Free energy of the spin-½ anisotropic XY ferromagnet in a field on the medial bow-tie lattice at T = 4

The infinite medial bow-tie lattice has sites A to E in each cell (x,y). The bonds are A–B, A–C, A–D(0,−1), A–E(0,−1), B–C, B–C(−1,0), B–D, C–E, D–E, D–E(−1,0) and their translates, where a bare letter means cell 0. Each site has Pauli matrices X, Y, Z, and H is the sum of −2 XᵢXⱼ − YᵢYⱼ over bonds and −Zᵢ over sites. Bound f = −T ln tr e^(−H/T) per site.

Bounds are rounded outwards (lower ones down, upper ones up). Gaps and their scale Δ come from the printed numbers, and Δ is rounded up.

Cover the lattice with copies of a tile of N sites. The product of their Gibbs states gives Nf ≤ −T ln tr e^(−H_tile/T) + ⟨cut bonds⟩ (Gibbs–Bogoliubov). For a lower bound, put bonds related by H's symmetries in one class, and divide each coupling in the tile by the share of its class that the tiles keep. H is then the mean of that tiling's symmetric images, and as f is concave in H, Nf is at least the scaled tile's free energy.

The tile 1 = A, 2 = B, 3 = C, 4 = D, 5 = E has the trace e^(3.32) + e^(3.20) + e^(2.10) + e^(1.60) + e^(1.33) + … ≈ 99.29, and the cut bonds average zero, so f ≤ −3.6784. It lacks a class of bond, and so gives no lower bound.

These are the bounds from the most compact tiles found, with times that leave out that search.
N | bonds kept | f ≥ | f ≤ | time
5 | 6 of 10 | – | −3.6784 | 0.01 s
10 | 14 of 20 | −4.7912 | −3.8024 | 0.5 s

Now order the sites by y, then x, then letter. Give each a shield, a few earlier sites, and let h be its bonds to earlier sites plus its field. By strong subadditivity, f is at least the mean over sites of ⟨h⟩ − T[S(site and shield) − S(shield)]. Each term alone is at least −T ln λmax(R), where R is e^(−h/T) traced over the site.
A has the earlier neighbours E(0,−1), D(0,−1), and R has eigenvalues 2.063, 2.340, 3.185, 3.462. Its shield then grows by C(−1,0), E(−1,0).
B has the earlier neighbours A, C(−1,0), and R has eigenvalues 2.063, 2.340, 3.185, 3.462. Its shield then grows by E(−1,0), D(1,−1).
C has the earlier neighbours B, A, and R has eigenvalues 2.063, 2.340, 3.185, 3.462. Its shield then grows by D(1,−1), E(1,−1).
D has the earlier neighbours B, E(−1,0), and R has eigenvalues 2.063, 2.340, 3.185, 3.462. Its shield then grows by C, D(−1,0).
E has the earlier neighbours D, C, and R has eigenvalues 2.063, 2.340, 3.185, 3.462. Its shield then grows by D(1,−1), E(1,−1).
So −(4/5) ln(3.462 × 3.462 × 3.462 × 3.462 × 3.462) gives f ≥ −4.97. The Markov entropy decomposition instead minimizes that mean over density matrices that agree wherever their images under H's symmetries overlap, with shields grown to k sites. Its gap to the best tiling's f ≤ −3.8024 is given relative to Δ = 1.63, the most that the best lower bound lets f lie below −T ln 2.
k | unknown averages | f ≥ | gap/Δ | time
2 | 49 | −4.5985 | 49% | 0.2 s
3 | 221 | −4.4441 | 39% | 0.4 s
4 | 1075 | −4.3959 | 36% | 3 s

These are some uncertified averages in the density matrices that attain those bounds.
average | k = 2 | k = 3 | k = 4
⟨XX⟩ on A, B | 0.718 | 0.741 | 0.738
⟨YY⟩ on A, B | 0.171 | 0.146 | 0.161
⟨XX⟩ on B, C | 0.728 | 0.744 | 0.746
⟨YY⟩ on B, C | 0.160 | 0.136 | 0.138
⟨XX⟩ on B, C(−1,0) | 0.722 | 0.715 | 0.722
⟨YY⟩ on B, C(−1,0) | 0.153 | 0.144 | 0.141
⟨XX⟩ on B, D | 0.724 | 0.703 | 0.708
⟨YY⟩ on B, D | 0.150 | 0.159 | 0.145
⟨Z⟩ on A | 0.128 | 0.128 | 0.129

With translations as the only lattice symmetry, k = 3 gives −4.4655. For comparison, the high-temperature series −T ln 2 − (11/2)T⁻¹ − (18/5)T⁻² + (527/60)T⁻³ is no bound. It is set beside the bounds on f here.
T | k = 3 ≥ | tiles ≤ | series
16 | −11.457 | −11.346 | −11.446
8 | −6.329 | −6.064 | −6.272
4 | −4.445 | −3.802 | −4.235
2 | −4.192 | −3.163 | −3.938
1 | −4.226 | −3.056 | −1.010